Contact wells on a network of wires

(a) A network has the vertices A, B, wires of lengths AB = 2, and one infinite lead at A. A continuous ψ on it has the energy ∫ψ′² − Σgᵢψ(i)², with g = (2, 1/2) at the vertices. Enclose the lowest energy E₀.
(b) As in (a), with g = (2, 1).
(c) As in (a), with g = (2, 3/2).

Bounds are rounded outwards (lower ones down, upper ones up). Gaps and percentages come from the rounded numbers as printed.

(a) At fixed values v on the wells, the least ∫(ψ′² + κ²ψ²) is κv·Mv. A stretch of length L adds coth κL to M's diagonal at both ends and −1/sinh κL between them, and a half-line adds 1. So E₀ ≥ −κ² exactly when κM − diag g ≥ 0, and as no off-diagonal entry is positive it is enough that κ(Mv)ᵢ ≥ gᵢvᵢ for one positive v. Rational e^κ makes M rational.

κ = ln(7/2) gives (coth, 1/sinh) = (2417/2385, 392/2385) for L = 2. With v = (1, 1),
  (98/53) ln(7/2) ≥ 2, as (Mv)₁ = 4802/2385 − 392/2385 = 98/53
  (45/53) ln(7/2) ≥ 1/2, as (Mv)₂ = −392/2385 + 2417/2385 = 45/53
so E₀ ≥ −ln²(7/2) > −1.570.

κ = ln 3 gives (coth, 1/sinh) = (41/40, 9/40) for L = 2. With v = (2, 1),
  (153/40) ln 3 ≥ 4, as (Mv)₁ = 81/20 − 9/40 = 153/40
  (23/40) ln 3 ≥ 1/2, as (Mv)₂ = −9/20 + 41/40 = 23/40
so E₀ ≥ −ln²3 > −1.207.

κ = ln(11/4) gives (coth, 1/sinh) = (14897/14385, 3872/14385) for L = 2. Then v = (2, 1) has Mv = (54692/14385, 7153/14385), and κv·Mv = (109384/14385 + 7153/14385) ln(11/4) < 8 + 1/2 = Σgv². So E₀ ≤ −ln²(11/4) < −1.023.

So −1.207 ≤ E₀ ≤ −1.023, a gap of 17% of |E₀|. Numerically (uncertified) E₀ ≈ −1.0892. On the same scale the lower bounds −1.570 and −1.207 miss it by 44% and 11%, and the upper by 6.1%.

(b) κ = ln(10/3) gives (coth, 1/sinh) = (10081/9919, 1800/9919) for L = 2. With v = (1, 1),
  (200/109) ln(10/3) ≥ 2, as (Mv)₁ = 20000/9919 − 1800/9919 = 200/109
  (91/109) ln(10/3) ≥ 1, as (Mv)₂ = −1800/9919 + 10081/9919 = 91/109
so E₀ ≥ −ln²(10/3) > −1.450.

κ = ln 3 gives (coth, 1/sinh) = (41/40, 9/40) for L = 2. Then v = (1, 1) has Mv = (9/5, 4/5), and κv·Mv = (9/5 + 4/5) ln 3 < 2 + 1 = Σgv². So E₀ ≤ −ln²3 < −1.206.

So −1.450 ≤ E₀ ≤ −1.206, a gap of 19% of |E₀|. Numerically (uncertified) E₀ ≈ −1.3170. On the same scale the lower bound misses it by 10%, and the upper by 8.4%.

(c) κ = ln 5 gives (coth, 1/sinh) = (313/312, 25/312) for L = 2. With v = (1, 2),
  (575/312) ln 5 ≥ 2, as (Mv)₁ = 625/312 − 25/156 = 575/312
  (601/312) ln 5 ≥ 3, as (Mv)₂ = −25/312 + 313/156 = 601/312
so E₀ ≥ −ln²5 > −2.60.

κ = ln(9/2) gives (coth, 1/sinh) = (6577/6545, 648/6545) for L = 2. Then v = (1, 5) has Mv = (9882/6545, 32237/6545), and κv·Mv = (9882/6545 + 32237/1309) ln(9/2) < 2 + 75/2 = Σgv². So E₀ ≤ −ln²(9/2) < −2.26.

So −2.60 ≤ E₀ ≤ −2.26, a gap of 15% of |E₀|. Numerically (uncertified) E₀ ≈ −2.291. On the same scale the lower bound misses it by 13%, and the upper by 1.4%.